BH⁵⁺ at a bond length of 0.15: a lower bound from the local energy, built term by term

An electron moves around two fixed nuclei on the z axis: A, of charge 5, at z = −0.075, and B, of charge 1, at z = 0.075. The boron nucleus is A, not B. The electron's distances are a from A and b from B. E is the ground-state energy. In atomic units, without the constant Coulomb energy between A and B,
  H = −∇²/2 + V, with V = −5/a − 1/b.
A large variational calculation gives E ≈ −16.8261 (computed), and the continuum starts at 0. The task is to prove a lower bound without a basis set.

Use the prolate spheroidal coordinates λ = 20(a + b)/3 and μ = 20(a − b)/3, and let p = λ² − μ², so that λ ≥ 1, −1 ≤ μ ≤ 1 and V = 160μ/(3p) − 80λ/p. The lowest state is unique and has no nodes, so it is a function of λ and μ. With Δ = ∇²,
  |∇λ|² = 1600(λ² − 1)/(9p), |∇μ|² = 1600(1 − μ²)/(9p), ∇λ·∇μ = 0, Δλ = 3200λ/(9p), Δμ = −3200μ/(9p).

The local energy of φ = exp(−S) is
  W = Hφ/φ = V + ΔS/2 − |∇S|²/2.
For any state ψ of this form, integration by parts gives ⟨ψ|H − W|ψ⟩ = ∫|∇ψ − ψ∇φ/φ|²/2 ≥ 0, so E ≥ inf W (Barta's inequality). Here S must be finite inside the region. It may have cusps, but no kink across a surface, which would add a delta function to W. W is concave in the coefficients of S, so optimizing them is a convex problem with one constraint for each configuration, and only a few constraints are active. Adding a multiple of f to S changes W at the rate Δf/2 − ∇S·∇f. It can raise the best bound by at most its coefficient times the sum of these rates, weighted by the active constraints' Lagrange multipliers. Limits are for ε → 0⁺. Where W diverges, the constraint is that its leading coefficient is not negative, and the rates are those of that coefficient. The rates use the printed coefficients. Multipliers and optimized values are only computed. The multipliers add up to 1, apart from those where W diverges, and negligible ones are left out. “Proved” means that W ≥ the bound, with its denominators cleared, was verified rigorously for all configurations by Bernstein subdivision. Proved bounds are rounded down, and the gaps and their percentages come from the bounds and E as printed.

Start with S = αλ + βμ, for which
  W = −800α²(λ² − 1)/(9p) − 800β²(1 − μ²)/(9p) + 80(20α − 9)λ/(9p) + 160(3 − 10β)μ/(9p).
With β = 0.3 and α = 0.45, E ≥ −18 is proved, which leaves a gap of 1.2 to the computed E.
At the optimum, the active constraints are:
  (1) λ = 6, μ = 1 (on the axis, 0.38 from B): W = −800α²/9 + 640α/21 − 320β/63 − 256/21, multiplier 1
  (2) λ = 1, μ = ε − 1 (at A): εW → 800α/9 + 800β/9 − 200/3, multiplier 0.31
  (3) λ = 1 + ε, μ = 1 (at B): εW → 800α/9 − 800β/9 − 40/3, multiplier 0.25
Constraint (1) lies on μ = 1, where
  W = −800α²/9 + 160(3 − 10β)/(9(λ² − 1)) + 80(20α − 9)λ/(9(λ² − 1)).

Each new term comes from a scan of simple ones, with constants sized from the variational wave function. Every candidate in turn is added, with all the coefficients roughly optimized, and one is picked by how much of the gap it closes, with a penalty for a long Δf. The other candidates shown are sampled afterwards, favouring those that gain, but leaving out any that beat it or nearly tie. Pairs of the candidates shown are tried too, though some may be skipped. A pair is kept only if it looks clearly better than those tried that include the term picked and have no tiny coefficient. The search also tries dropping a term that it added earlier, or changing any constant in it. These tries are reported only when they are adopted.

Round 1. About 45 candidates are tried for a term γf, including these:
  f = ln(4 − μ), Δf = (3200μ/(4 − μ) − 1600(1 − μ²)/(4 − μ)²)/(9p).
  f = ln(3 + μ), Δf = (1600(μ² − 1)/(3 + μ)² − 3200μ/(3 + μ))/(9p).
  f = ln(3 + λ + μ), Δf = (3200(λ − μ)/(3 + λ + μ) + 1600(μ² − λ²)/(3 + λ + μ)²)/(9p).
  f = 1/(3 + μ), Δf = (3200μ/(3 + μ)² + 3200(1 − μ²)/(3 + μ)³)/(9p).
  f = λμ², Δf = 3200(λ − 2λμ²)/(9p).
  f = 1/λ², Δf = 3200(1/λ² − 3/λ⁴)/(9p).
One more from the sample is left out, because its weighted sum of rates is unreliable.
With all the coefficients optimized again:
  f | rates at (1), (2), (3) | weighted sum | best γ | bound
  ln(4 − μ) | 1.7, −18, 30 | 3.6 | 0.56 | −17.06
  ln(3 + μ) | −1.3, 44, −22 | 6.8 | 0.29 | −17.23
  ln(3 + λ + μ) | −6.3, 59, 0 | 12 | no gain (meaning under about 1% of what is left to gain)
  1/(3 + μ) | 0.32, −22, 5.6 | −5.1 | −0.39 | −17.30
  λμ² | −110, −89, −89 | −160 | −0.010 | −17.56
  1/λ² | 0.87, −180, −180 | −100 | no gain
Keep ln(4 − μ), so that S = αλ + βμ + γ ln(4 − μ).
With γ = 0.56, β = 0.444 and α = 0.43, E ≥ −17.07 is proved, which leaves a gap of 0.24.
At the optimum, the active constraints are:
  (1) λ = 2.7, μ = 0.23 (0.19 from B): multiplier 0.69
  (2) λ = 2.7, μ = −1 (on the axis, 0.13 from A): multiplier 0.31
Constraint (2) lies on μ = −1, where
  W = −800α²/9 + 160(10β − 2γ − 3)/(9(λ² − 1)) + 80(20α − 9)λ/(9(λ² − 1)).

Round 2. About 40 candidates are tried for a term δf, including these:
  f = ln(1 + λ − μ), Δf = (3200(λ + μ)/(1 + λ − μ) + 1600(μ² − λ²)/(1 + λ − μ)²)/(9p).
  f = ln(50 + λ² − μ²), Δf = (6400(λ² − μ² − λ⁴ + μ⁴)/(50 + λ² − μ²)² − 3200(2 − 3λ² − 3μ²)/(50 + λ² − μ²))/(9p).
  f = μ/λ, Δf = −3200(μ/λ³ + μ/λ)/(9p).
  f = μ²/(10 + λ), Δf = (3200(1 − 3μ²)/(10 + λ) − 3200λμ²/(10 + λ)² + 3200μ²(λ² − 1)/(10 + λ)³)/(9p).
  f = ln(1 + λ), Δf = 1600/(9(λ² − μ²)).
  f = μ⁵, Δf = 16000(2μ³ − 3μ⁵)/(9p).
With all the coefficients optimized again:
  f | rates at (1), (2) | weighted sum | best δ | bound
  ln(1 + λ − μ) | −3.8, −10 | −5.7 | −0.019 | −16.972
  ln(50 + λ² − μ²) | 1.7, 3.3 | 2.2 | 0.086 | −16.897
  μ/λ | −2.8, 1.4 | −1.5 | −0.0059 | −17.051
  μ²/(10 + λ) | 1.4, −4.4 | −0.40 | −0.074 | −17.036
  ln(1 + λ) | −5.7, −6.5 | −5.9 | −0.033 | −16.862
  μ⁵ | 2.7, 140 | 45 | 0.00050 | −17.049
Keep ln(1 + λ), so that S = αλ + βμ + γ ln(4 − μ) + δ ln(1 + λ).
With δ = −0.0334, γ = 0.55, β = 0.4413 and α = 0.43555, E ≥ −16.863 is proved, which leaves a gap of 0.037.
At the optimum, the active constraints are:
  (1) λ = 2.15, μ = 0.23 (0.14 from B): multiplier 0.53
  (2) λ = 1/ε + 1, μ = 0 (far away, in the midplane): W → −800α²/9, multiplier 0.24
  (3) λ = 2.2, μ = −1 (on the axis, 0.090 from A): multiplier 0.23
Constraint (2) lies on λ = 1/ε + 1, where
  W → −800α²/9.

Round 3. Try other constants in the term ln(4 − μ), written as ln(1 + k − μ):
  k = 0.5: −17.083
  k = 1: −16.976
  k = 10: −16.854
Keep k = 10, so that S = αλ + βμ + γ ln(11 − μ) + δ ln(1 + λ).
With δ = −0.0337, γ = 3.9, β = 0.6585 and α = 0.43544, E ≥ −16.855 is proved, which leaves a gap of 0.029.
At the optimum, the active constraints are:
  (1) λ = 2.16, μ = −0.48 (0.13 from A): multiplier 0.63
  (2) λ = 1/ε + 1, μ = 0 (far away, in the midplane): W → −800α²/9, multiplier 0.24
  (3) λ = 2.2, μ = 1 (on the axis, 0.090 from B): multiplier 0.13

Round 4. About 40 candidates are tried for a term ηf, including these:
  f = 1/(3 + μ).
  f = ln(3 + μ).
  f = 1/(2 + μ), Δf = (3200μ/(2 + μ)² + 3200(1 − μ²)/(2 + μ)³)/(9p).
  f = μ²/(0.3 + μ²), Δf = (3200(1 − 3μ²)/(0.3 + μ²) + 3200(7μ⁴ − 5μ²)/(0.3 + μ²)² + 12800(μ⁴ − μ⁶)/(0.3 + μ²)³)/(9p).
With all the coefficients optimized again:
  f | rates at (1), (2), (3) | weighted sum | best η | bound
  1/(3 + μ) | 0.45, 0, 2.9 | 0.66 | 0.032 | −16.8356
  ln(3 + μ) | 1.3, 0, −12 | −0.74 | −0.033 | −16.8334
  1/(2 + μ) | 4.7, 0, 5.1 | 3.6 | 0.0045 | −16.8402
  μ²/(0.3 + μ²) | −34, 0, −16 | −24 | −0.00025 | −16.8490
Keep ln(3 + μ), so that S = αλ + βμ + γ ln(11 − μ) + δ ln(1 + λ) + η ln(3 + μ).
With η = −0.034, δ = −0.0343, γ = 4.36, β = 0.71241 and α = 0.43517, E ≥ −16.8337 is proved, which leaves a gap of 0.0076.
At the optimum, the active constraints are:
  (1) λ = 2.18, μ = −0.21 (0.15 from A): multiplier 0.54
  (2) λ = 1/ε + 1, μ = 0 (far away, in the midplane): W → −800α²/9, multiplier 0.24
  (3) λ = 2.2, μ = −1 (on the axis, 0.090 from A): multiplier 0.13
  (4) λ = 2.2, μ = 1 (on the axis, 0.090 from B): multiplier 0.09

Round 5. About 35 candidates are tried for a term ζf, including these:
  f = ln(3 − μ²), Δf = (3200(3μ² − 1)/(3 − μ²) + 6400(μ⁴ − μ²)/(3 − μ²)²)/(9p).
  f = 1/(2 + μ).
  f = μ²/(1 + μ²), Δf = (3200(1 − 3μ²)/(1 + μ²) + 3200(7μ⁴ − 5μ²)/(1 + μ²)² + 12800(μ⁴ − μ⁶)/(1 + μ²)³)/(9p).
  f = ln(10 + λ + μ), Δf = (3200(λ − μ)/(10 + λ + μ) + 1600(μ² − λ²)/(10 + λ + μ)²)/(9p).
  f = μ²/λ, Δf = 3200(1/λ − μ²/λ³ − 3μ²/λ)/(9p).
  f = μ²/(1 + λ), Δf = (3200(1 − 3μ²)/(1 + λ) − 3200λμ²/(1 + λ)² + 3200μ²(λ² − 1)/(1 + λ)³)/(9p).
  f = ln(λ² + μ²), Δf = 3200(2 + λ² + μ²)/(9(λ² + μ²)²).
With all the coefficients optimized again:
  f | rates at (1), (2), (3), (4) | weighted sum | best ζ | bound
  ln(3 − μ²) | −13, 0, 46, 46 | 3.1 | 0.0026 | −16.8280
  1/(2 + μ) | 7.3, 0, −46, 5.1 | −1.6 | −0.0047 | −16.8290
  μ²/(1 + μ²) | 29, 0, −23, −23 | 11 | 0.00038 | −16.8301
  ln(10 + λ + μ) | 0.96, 0, 5.8, −2.0 | 1.1 | 0.0011 | −16.8327
  μ²/λ | 18, 0, −31, −31 | 2.9 | no gain
  μ²/(1 + λ) | 11.9, 0, −26.1, −26.1 | 0.68 | no gain
  ln(λ² + μ²) | −1.2, 0, −16, −16 | −4.2 | −0.000064 | −16.8332
Keep ln(3 − μ²), so that S = αλ + βμ + γ ln(11 − μ) + δ ln(1 + λ) + η ln(3 + μ) + ζ ln(3 − μ²).
With ζ = 0.0027, η = −0.044, δ = −0.0345, γ = 4.236, β = 0.70457 and α = 0.435105, E ≥ −16.82813 is proved, which leaves a gap of 0.0020.

In all, S = 0.435105λ + 0.70457μ + 4.236 ln(11 − μ) − 0.0345 ln(1 + λ) − 0.044 ln(3 + μ) + 0.0027 ln(3 − μ²)
gives E ≥ −16.82813. The gap is 0.17% of the first one, and 0.012% of the binding energy. Optimized, all the terms give −16.8280, and leaving out one that was added earlier would give:
  without ln(11 − μ): −16.942
  without ln(1 + λ): −17.03
  without ln(3 + μ): −16.852